Exactly solvable pieces for the SU(3) Heisenberg model on the diamond lattice

SU(3) spins, each with three colours, sit on the infinite diamond lattice. Its 3D cell has two sites (A1, A2), and A2(1,0,0) is A2 shifted by (1,0,0) cells. Each cell's four bonds are equivalent, with J = 1: A1–A2, A1–A2(1,0,0), A1–A2(0,1,0), A1–A2(0,0,−1).
H = Σ J Pᵢⱼ counts each bond once, and Pᵢⱼ swaps two sites' colours. Bound the ground-state energy per site, e.

Decimal bounds are rounded outwards (lower ones down, upper ones up). Gaps and percentages come from the printed numbers.

Let p be the mean of ⟨P⟩ over the bonds. There are 2 bonds per site, so e = 2p. An operator inequality on a small piece, averaged over its symmetry copies, constrains p in any state. Minimizing e under such constraints gives a lower bound. A piece's sites are numbered as listed. The sum C of all swaps within a set equals Σ (column − row) over the boxes of its Young diagram, which has at most three rows, and subsets' diagrams combine by the Littlewood–Richardson rule. Diagrams are given by row lengths, in the order of the C terms.

Single bonds allow −1 ≤ p ≤ 1, so e ≥ −2, with the optimum p = −1.

Stars.
(a) On the four-arm star {A1, A2, A2(1,0,0), A2(0,1,0), A2(0,0,−1)}, P₁₂+P₁₃+P₁₄+P₁₅ = C(1…5) − C(2…5) has minimum −2, at [2,2,1] [2,2] (C = −2, 0) and [3,1,1] [3,1] (C = 0, 2), and next −1, at [4,1] [4] (C = 5, 6). Its four bonds give 4p ≥ −2, which the last optimum's −4 violates.
By (a), e = (1/2)(4p) ≥ −1, now at p = −1/2.

Trial states give upper bounds.
A group of n sites, antisymmetrized in n colours, has P = −1 inside. Between groups of n and m sites with s colours in common, ⟨P⟩ = s/(nm).
Colour {A1, A2(0,1,0)} with 1,2, {A2} with 3, {A1(0,0,1), A2(0,0,1)} with 1,2 and {A1(0,0,2)} with 3, and repeat by (1,0,0), (1,−2,1) and (0,1,1). Then p = (2 × (−1) + 8 × 0 + 2 × 1/2)/12 = −1/12, so e ≤ −1/6 < −0.1666.
Colour {A1, A1(0,1,0), A2(0,1,0)} with 1,2,3 and {A2, A1(0,−1,0), A2(0,−1,0)} with 1,2,3, and repeat by (1,0,0), (1,−1,1) and (0,1,2). Then p = (4 × (−1) + 8 × 1/3)/12 = −1/9, so e ≤ −2/9 < −0.2222.
Random colours have e = 2/3, and the second state gains 8/9 on that.

Each row keeps the pieces above it, except in the last column. Gaps run from the exact fractions above to the −2/9 of the second state, relative to that gain.
pieces added | inequalities kept for these pieces (the strongest for each left side) | e ≥ | gap | e ≥ from these and single bonds
single bonds | 2 | −2.0000 | 200% | −2.0000
stars | 1 | −1.0000 | 88% | −1.0000

So −1.0000 ≤ e ≤ −0.2222.

With unweighted pieces alone, the bound depends on the number of colours as follows:
colours | inequalities that decide | e ≥
2 | 4p ≥ −1 (four-arm star) | −1/2
3 | 4p ≥ −2 (four-arm star) | −1
4 | 4p ≥ −3 (four-arm star) | −3/2
5, 6 or 8 | p ≥ −1 (bond) | −2